A correlation in the Ising ferromagnet on a two-dimensional net with coordination 4

The infinite net has sites A, B and C in each cell (x,y). The bonds are A–A(0,1), A–C, A–C(−1,0), B–B(0,1), B–C, B–C(−1,0) and their translates, where a bare letter means cell 0. Each site has a spin + or −, and δᵢⱼ is 1 for equal spins and 0 otherwise. The Boltzmann weight has a factor 2^δᵢⱼ for each bond. Up to a shift of the energy's zero, that is H = −ΣJσᵢσⱼ with βJ = 0.347. Bound ⟨δᵢⱼ⟩ on sites B and C, averaged over the lattice's symmetries, in any periodic Gibbs state.

Bounds are rounded outwards (lower ones down, upper ones up), and the gaps between them come from the printed numbers.

Averaging over lattice symmetries and reversing all spins keeps a state Gibbs. In a Gibbs state any finite set of free sites has Boltzmann probabilities given its boundary (the Dobrushin–Lanford–Ruelle equations), but the boundary's distribution is unknown. So any quantity's average lies between its least and greatest conditional mean, and terms that average to zero by symmetry may be added to it first. The tables give these conditional means, with one boundary state for each distinct row of means, and in each ⟨X⟩ is the wanted average.

Let site 0 = A be free, with the boundary 1 = A(0,1), 2 = A(0,−1), 3 = C, 4 = C(−1,0). Take X = (δ₀₃ + δ₀₄)/2.
boundary | odds +:− | X
++++ | 16:1 | 16/17
+++− | 4:1 | 1/2
+−++ | 4:1 | 4/5
X is least at +++−, so ⟨X⟩ ≥ 1/2. X is greatest at ++++, so ⟨X⟩ ≤ 16/17.

Let sites 0 = C(−1,0) and 1 = A be free, with the boundary 2 = A(−1,0), 3 = B(−1,0), 4 = B, 5 = A(0,1), 6 = A(0,−1), 7 = C. Take X = δ₀₁, Y = (δ₀₂ + δ₀₃ + δ₀₄ + δ₁₇ + δ₄₇)/5 and V = δ₄₇. By symmetry ⟨X⟩ = ⟨Y⟩ and ⟨X⟩ = ⟨V⟩.
boundary | odds ++:+−:−+:−− | X | Y | V | X − (7/12)(X − Y) + (2/17)(X − V) | X + (4/5)(X − Y) − (1/6)(X − V)
++++++ | 64:4:4:1 | 65/73 | 69/73 | 1 | 0.909 | 947/1095
+++++− | 16:4:1:1 | 17/22 | 13/22 | 0 | 0.758 | 0.789
++++−+ | 16:4:1:1 | 17/22 | 9/10 | 1 | 0.820 | 0.709
++++−− | 16:16:1:4 | 20/37 | 116/185 | 0 | 0.655 | 0.381
+++−−+ | 16:16:1:4 | 20/37 | 30/37 | 1 | 0.644 | 0.401
+++−−− | 16:64:1:16 | 32/97 | 64/97 | 0 | 2776/4947 | 0.011
++−+++ | 16:1:4:1 | 17/22 | 59/110 | 0 | 0.726 | 0.833
++−++− | 4:1:1:1 | 5/7 | 3/5 | 1 | 0.614 | 0.853
++−+−+ | 4:1:1:1 | 5/7 | 17/35 | 0 | 0.665 | 0.778
++−+−− | 4:4:1:4 | 8/13 | 42/65 | 1 | 0.588 | 0.655
++−−−+ | 4:4:1:4 | 8/13 | 2/5 | 0 | 0.562 | 0.685
++−−−− | 4:16:1:16 | 20/37 | 126/185 | 1 | 0.568 | 0.505
+−++++ | 16:1:4:1 | 17/22 | 81/110 | 1 | 0.725 | 0.840
+−+++− | 4:1:1:1 | 5/7 | 2/5 | 0 | 0.615 | 0.847
+−++−+ | 4:1:1:1 | 5/7 | 24/35 | 1 | 0.664 | 0.785
+−++−− | 4:4:1:4 | 8/13 | 29/65 | 0 | 0.589 | 0.648
+−+−−+ | 4:4:1:4 | 8/13 | 3/5 | 1 | 0.5612 | 0.692
+−+−−− | 4:16:1:16 | 20/37 | 89/185 | 0 | 0.569 | 0.498
X − (7/12)(X − Y) + (2/17)(X − V) is least at +++−−−, so ⟨X⟩ ≥ 2776/4947. X + (4/5)(X − Y) − (1/6)(X − V) is greatest at ++++++, so ⟨X⟩ ≤ 947/1095.

Let sites 0 = C(−1,0), 1 = A and 2 = B be free, with the boundary 3 = A(−1,0), 4 = B(−1,0), 5 = A(0,1), 6 = A(0,−1), 7 = C, 8 = B(0,1), 9 = B(0,−1). Take X = (δ₀₁ + δ₀₂)/2, Y = (δ₀₃ + δ₀₄ + δ₁₇ + δ₂₇)/4, V = δ₁₂ and W = (δ₃₄ + δ₅₈ + δ₆₉)/3. By symmetry ⟨X⟩ = ⟨Y⟩ and ⟨V⟩ = ⟨W⟩.
boundary | odds +++:++−:+−+:+−−:−++:−+−:−−+:−−− | X | Y | V | W | X − (1/3)(X − Y) − (1/22)(V − W) | X + (3/5)(X − Y) + (4/25)(V − W)
+++++++ | 256:16:16:1:16:4:4:1 | 277/314 | 581/628 | 137/157 | 1 | 0.902 | 0.836
++++++− | 64:16:4:1:4:4:1:1 | 31/38 | 331/380 | 14/19 | 2/3 | 0.831 | 0.794
+++++−− | 64:64:4:4:4:16:1:4 | 221/322 | 493/644 | 76/161 | 1/3 | 0.706 | 0.661
++++−++ | 16:4:4:1:1:1:1:1 | 22/29 | 16/29 | 19/29 | 1 | 0.705 | 0.828
++++−+− | 16:16:4:4:1:4:1:4 | 13/20 | 121/200 | 1/2 | 2/3 | 0.643 | 0.650
++++−−− | 16:64:4:16:1:16:1:16 | 149/268 | 349/536 | 49/134 | 1/3 | 0.5862 | 0.504
+++−++− | 16:4:4:1:1:1:1:1 | 22/29 | 47/58 | 19/29 | 1 | 0.792 | 0.672
+++−+−+ | 16:4:4:1:1:1:1:1 | 22/29 | 47/58 | 19/29 | 1/3 | 0.761 | 0.779
+++−+−− | 16:16:4:4:1:4:1:4 | 13/20 | 139/200 | 1/2 | 2/3 | 0.673 | 0.596
+++−−+− | 16:16:16:16:1:4:4:16 | 52/89 | 58/89 | 49/89 | 1 | 0.627 | 0.472
+++−−−+ | 16:16:16:16:1:4:4:16 | 52/89 | 58/89 | 49/89 | 1/3 | 0.597 | 0.579
+++−−−− | 16:64:16:64:1:16:4:64 | 26/49 | 169/245 | 29/49 | 2/3 | 0.587 | 0.423
++−−+−− | 16:16:16:16:1:4:4:16 | 52/89 | 101/178 | 49/89 | 1 | 0.599 | 0.522
++−−−−− | 16:64:64:256:1:16:16:256 | 352/689 | 496/689 | 529/689 | 1 | 0.591 | 0.348
+−+++++ | 256:16:16:1:64:16:16:4 | 292/389 | 0.702 | 325/389 | 2/3 | 0.727 | 0.807
+−++++− | 64:16:4:1:16:16:4:4 | 88/125 | 13/20 | 17/25 | 1/3 | 0.670 | 0.792
+−+++−− | 16:16:1:1:4:16:1:4 | 37/59 | 133/236 | 25/59 | 0 | 0.587 | 0.733
+−++−++ | 16:4:4:1:4:4:4:4 | 28/41 | 67/164 | 25/41 | 2/3 | 0.594 | 0.8385
+−++−+− | 4:4:1:1:1:4:1:4 | 13/20 | 1/2 | 1/2 | 1/3 | 0.592 | 0.767
+−+−++− | 16:4:4:1:4:4:4:4 | 28/41 | 97/164 | 25/41 | 2/3 | 0.655 | 0.729
+−+−+−+ | 16:4:4:1:4:4:4:4 | 28/41 | 97/164 | 25/41 | 0 | 0.625 | 0.835
X − (1/3)(X − Y) − (1/22)(V − W) is least at ++++−−−, so ⟨X⟩ ≥ 0.5862. X + (3/5)(X − Y) + (4/25)(V − W) is greatest at +−++−++, so ⟨X⟩ ≤ 0.8385.

Using every such identity gives a linear program for the boundary states' probabilities. Each row below adds one set of free sites, which replaces any that it contains. Gaps are relative to |⟨δᵢⱼ⟩ − 1/2|, the distance from random states, which is 0.210 at the Monte Carlo estimate ⟨δᵢⱼ⟩ ≈ 0.710.
region added | unknowns | ⟨δᵢⱼ⟩ ≥ | ⟨δᵢⱼ⟩ ≤ | gap | time
each single site | 10 | 0.500 | 0.942 | 210% | 0.01 s
C(−1,0), A | 24 | 0.571 | 0.856 | 136% | 0.01 s
A, A(0,1) | 38 | 0.575 | 0.852 | 132% | 0.02 s
C(−1,0), A, B | 38 | 0.590 | 0.836 | 117% | 0.02 s
C(−1,0), A, C | 68 | 0.606 | 0.836 | 110% | 0.04 s
C(−1,0), A, B, C | 48 | 0.606 | 0.836 | 110% | 0.02 s
C(−1,0), A, B, A(0,1), B(0,1) | 178 | 0.627 | 0.794 | 80% | 0.1 s
C(−1,0), A, B, C(−1,1), A(0,1), B(0,1) | 186 | 0.630 | 0.792 | 77% | 0.2 s
C(−1,0), A, B, C, C(−1,1), A(0,1), B(0,1) | 528 | 0.646 | 0.791 | 69% | 3 s
C(0,−1), A(1,−1), B(1,−1), A, B, C, A(1,0), B(1,0) | 1,072 | 0.646 | 0.774 | 61% | 36 s

In row 7, the range is [0.514, 0.873] from one region and its own symmetries alone, the same with identities between single sites and [0.623, 0.799] with those between pairs. With the weight 2^(δᵢⱼ) changed to w^(δᵢⱼ), row 7 gives [0.553, 0.560] at w = 5/4, [0.588, 0.628] at w = 3/2, [0.657, 0.965] at w = 3 and [0.668, 0.997] at w = 5.